Heat-bath dynamics of the paths of a 3-state Markov chain

A doubly infinite sequence of the letters a, b, c is a stationary Markov chain, whose transition matrix is [[2,1,0], [2,0,1], [2,1,0]]/3. At rate 1 each site is redrawn given all the others. Bound the generator's gap Δ in equilibrium.

All bounds are rounded outwards (lower ones down, upper ones up). The percentage width comes from the printed bounds, as does the percentage after “at least”, which is rounded down.

Minus the generator is H = Σhᵢ, with projectors hᵢ = 1 − (conditional average over site i). In each context, with a dot for that site, the odds of a:b:c are
2:1:0 in a·a c·a
2:0:1 in b·a b·b
Elsewhere its value is forced.
The moves connect all fillings of 3 or more sites, so only constants are invariant.

H² is H plus anticommutators, and only nearby ones can be negative. They obey {hᵢ,hⱼ} ≥ −c(hᵢ + hⱼ), with c the largest canonical correlation below 1 between the two sites, given the rest. The leading cases, one for each nonzero value:
context | joint weights | c²
a··a | [[4,2,0], [2,0,1], [0,0,0]] | 1/3
a··b | [[4,0,0], [2,0,1], [0,0,0]] | 4²/(4·3·6·1) = 2/9
So c ≤ 0.578: H² ≥ (1 − 2c)H has coefficient −0.156 and fails.

The transfer matrix on a, b, c is [[2,1,0], [2,0,1], [2,1,0]]/3. From (3x + 1)x(x − 1) = 0 its top eigenvalue is 1, with left vector (8, 3, 1) and right (1, 1, 1). So P(aa) = 4/9, P(ab) = 2/9, P(ba) = 1/6, P(bc) = 1/12, P(ca) = 1/18, P(cb) = 1/36.

Upper bounds. A test function Σₓe^(ikx)uₓ gives Δ ≤ f/S, its Dirichlet form over its variance, per site. Below, [w] is 1 where the string w occurs and 0 elsewhere. For u = [b] − [c] at k = π, f sums probability × rate × |change|² over one direction of each move that contributes: (b→a)a 1/6 × 2/3 × 1; (c→a) 1/12 × 2/3 × 1. S is the Fourier sum of the covariances at all distances. The best few distinct bounds from each length of string, with k the best multiple of π/2 or π/3 for each u:
u | mean | covariance at distance 0, 1, … | k | S | f | Δ ≤
[b] | 1/4 | 3/16, −1/16, 1/48 | π | 3/8 | 1/9 | 8/27
[c] | 1/12 | 11/144, −1/144, 1/432 | π | 7/72 | 1/18 | 4/7
[a] − [b] | 5/12 | 107/144, −17/144, 17/432 | π | 79/72 | 1/2 | 36/79
[b] − [c] | 1/6 | 11/36, −5/36, 5/108 | π | 13/18 | 1/6 | 3/13
[ab] | 2/9 | 14/81, −4/81, 0 | π | 22/81 | 19/162 | 19/44
[bc] | 1/12 | 11/144, −1/144, 1/432 | π | 7/72 | 1/18 | 4/7
[aab] | 4/27 | 92/729, −16/729, −16/729 | π | 92/729 | 52/729 | 13/23
[abc] | 2/27 | 50/729, −4/729, −4/729 | π | 50/729 | 65/1458 | 13/20
Optimizing u on 2, 3, 4, 5, 6 sites (3, 6, 12, 24, 48 parameters, 0.07 s) gives Δ ≤ 0.2287, 0.22375, 0.223346, 0.223335, 0.223335 at k = π.

Lower bounds. Let εₘ be the least nonzero level of m consecutive terms with the worst fixed boundary. Terms more than 1 apart commute, so their products are ≥ 0, and ‖h‖ ≤ 1. Squaring the block and adding its translates, as Knabe did, then gives Δ ≥ (mεₘ − 1)/(m − 1). Gosset and Mozgunov's weights j(m + 1 − j) on the terms give (75/77)(ε₈ − 1/15) at m = 8. A semidefinite program also finds a γ for which H² − γH splits into positive m-term pieces and positive distant products, so Δ ≥ γ.
m | largest matrix | εₘ ≥ | that boundary | Knabe | Gosset–Mozgunov | unknowns in the program | γ | seconds
2 | 4 | 0.4226 | a…a | none | none | 4 | 0.0893 | 0.03
3 | 8 | 0.3165 | a…a | none | 0.0229 | 26 | 0.212 | 0.06
4 | 16 | 0.2826 | a…a | 0.0434 | 0.0983 | 126 | 0.22300 | 0.09
5 | 32 | 0.2644 | a…a | 0.0805 | 0.132 | 550 | 0.223318 | 0.3
6 | 64 | 0.2536 | a…a | 0.104 | 0.151 | – | not run | 0.02
7 | 128 | 0.2466 | a…a | 0.121 | 0.163 | – | not run | 0.04
8 | 256 | 0.2417 | a…a | 0.133 | 0.170 | – | not run | 0.2

So 0.223318 ≤ Δ ≤ 0.223335, a width of 0.0076% of the upper bound. The level ε₈ exceeds Δ by at least 8.2%.